Completing the square for a three-term power-law potential in three dimensions

(a) A particle in three dimensions has H = −∇² + V with V = 2r² − 6/r + 2/r² (ħ²/2m = 1). E₀ is its lowest energy. Bound E₀ from below by factorizing H, and from above by a trial state.
(b) A particle in three dimensions has H = −∇² + V with V = 2r² − 6/r + 6/r² (ħ²/2m = 1). E₀ is its lowest energy with angular momentum ℓ = 2. The rest is as in (a).

Bounds are rounded outwards (lower ones down, upper ones up). Gaps, and the percentages by which bounds miss, come from the rounded numbers as printed.

(a) The ground state has no node, so work among radial states. Here ∇²ψ = ψ″ + 2ψ′/r, with weight r².

For real W(r), integrating ‖ψ′ + Wψ‖² by parts gives H = A†A + U, with A = d/dr + W and U = V + div W − W², where div W = W′ + 2W/r (it is enough to treat ψ that vanish near r = 0). As A†A ≥ 0, E₀ ≥ inf U, and a number lies under U if the difference can be written with no negative term.

With W = ar, U = (2 − a²)r² + 3a − 6/r + 2/r², and inf U is largest near a = 1.41. For W = 4r/3,
  div W = 4 and W² = 16r²/9
  U = 2r²/9 + 4 − 6/r + 2/r²
  r²(U + 1/2) = 2r⁴/9 + 9r²/2 − 6r + 2 = (9/2)(r − 2/3)² + 2r⁴/9 ≥ 0
so E₀ ≥ −1/2 = −0.5.

With W = kr + b + a/r, U = (2 − k²)r² − 2bkr − 2ak − b² + 3k + (−2ab + 2b − 6)/r + (−a² + a + 2)/r², and inf U is largest near a = −0.915, b = 1.18 and k = 1.10. For W = 11r/10 + 59/50 − 91/(100r),
  div W = 33/10 + 59/(25r) − 91/(100r²) and W² = 121r²/100 + 649r/250 − 381/625 − 5369/(2500r) + 8281/(10000r²)
  U = 79r²/100 − 649r/250 + 4887/1250 − 3731/(2500r) + 2619/(10000r²)
  r²(U − 173/200) = 79r⁴/100 − 649r³/250 + 15223r²/5000 − 3731r/2500 + 2619/10000 = (r − 1/2)²[(79/100)(r − 903/790)² + 353/39500] + r/5000 + 13/8000 ≥ 0
so E₀ ≥ 173/200 = 0.865.

Upper bound. The mean energy of any trial state is at least E₀. The state ψ = r e^(−a²r²/2) has ⟨rⁿ⁺²⟩/⟨rⁿ⟩ = (n + 5)/(2a²) and ⟨r⟩ = 8/(3√π·a), and kinetic energy 7a²/6. So ⟨H⟩ = 7a²/6 + 5/a² − 8a/√π + 4a²/3, which has a minimum near a = 1.50, and a = 3/2 gives E₀ ≤ 21/8 + 20/9 − 12/√π + 3 = 565/72 − 12/√π < 1.077.

A more flexible state does better. Take ψ = (1 + 5r)φ with φ = r e^(−10r/3), so that ψ′/φ = −50r/3 + 20/3 + 1/r. Averaging over the normalized φ², ⟨rⁿ⁺¹⟩/⟨rⁿ⟩ = 3(n + 5)/20, so ⟨1/r²⟩ = 100/27, ⟨1/r⟩ = 5/3, ⟨r⟩ = 3/4, ⟨r²⟩ = 27/40, ⟨r³⟩ = 567/800 and ⟨r⁴⟩ = 1701/2000. Then
  norm = ⟨25r² + 10r + 1⟩ = 135/8 + 15/2 + 1 = 203/8
  kinetic = ⟨2500r²/9 − 2000r/9 + 100/9 + 40/(3r) + 1/r²⟩ = 375/2 − 500/3 + 100/9 + 200/9 + 100/27 = 3125/54
  potential = ⟨50r⁴ + 20r³ + 2r² − 150r − 10 + 14/r + 2/r²⟩ = 1701/40 + 567/40 + 27/20 − 225/2 − 10 + 70/3 + 200/27 = −18203/540
and E₀ ≤ (3125/54 − 18203/540)/(203/8) = 8698/9135 < 0.953.

So 0.865 ≤ E₀ ≤ 0.953, a gap of 1.9% of the zero-point energy (4.64). Numerically (uncertified) E₀ ≈ 0.9084. On the same scale the lower bounds −0.500 and 0.865 miss it by 30% and 0.94%, and the upper bounds 1.077 and 0.953 by 3.6% and 0.96%. In the numerical state, and for the last W, ⟨A†A⟩ makes up 2% of E₀ − 173/200 and ⟨U − 173/200⟩ the other 98%.

(b) Writing ψ = r²Yf(r), with Y a spherical harmonic, makes f a radial function in 7 dimensions, with ∇²f = f″ + 6f′/r and weight r⁶.

For real W(r), integrating ‖f′ + Wf‖² by parts gives H = A†A + U, with A = d/dr + W and U = V + div W − W², where div W = W′ + 6W/r (it is enough to treat f that vanish near r = 0).

With W = ar, U = (2 − a²)r² + 7a − 6/r + 6/r², and inf U is largest near a = 1.35. For W = 4r/3,
  div W = 28/3 and W² = 16r²/9
  U = 2r²/9 + 28/3 − 6/r + 6/r²
  r²(U − 339/40) = 2r⁴/9 + 103r²/120 − 6r + 6 = r(r − 3/2)²(2r/9 + 2/3) + (75/32)(r − 8/5)² + 7r²/480 ≥ 0
so E₀ ≥ 339/40 = 8.475.

With W = br + a/r, U = (2 − b²)r² + 7b − 2ab − 6/r + (−a² + 5a + 6)/r², and inf U is largest near a = −0.329 and b = 1.41. For W = 141r/100 − 8/(25r),
  div W = 987/100 − 8/(5r²) and W² = 19881r²/10000 − 564/625 + 64/(625r²)
  U = 119r²/10000 + 26931/2500 − 6/r + 2686/(625r²)
  r²(U − 139/16) = 119r⁴/10000 + 20849r²/10000 − 6r + 2686/625 = (r − 4/3)²(119r²/10000 + 119r/3750 + 34451/30000) + (r − 3/2)² + 199r/33750 + 409/67500 ≥ 0
so E₀ ≥ 139/16 > 8.687.

Upper bound. The state f = r e^(−a²r²/2) has ⟨rⁿ⁺²⟩/⟨rⁿ⟩ = (n + 9)/(2a²) and ⟨r⟩ = 128/(35√π·a), and kinetic energy 39a²/14. So ⟨H⟩ = 39a²/14 + 9/a² − 192a/(35√π) + 12a²/7, which has a minimum near a = 1.29, and a = 13/10 gives E₀ ≤ 6591/1400 + 900/169 − 1248/(175√π) + 507/175 < 8.907.

So 8.687 ≤ E₀ ≤ 8.907, a gap of 3.2% of the height above the bottom of the well (6.96). Numerically (uncertified) E₀ ≈ 8.8839. On the same scale the lower bounds 8.475 and 8.687 miss it by 5.9% and 2.8%, and the upper by 0.33%. In the numerical state, and for the last W, ⟨A†A⟩ makes up 4% of E₀ − 139/16 and ⟨U − 139/16⟩ the other 96%.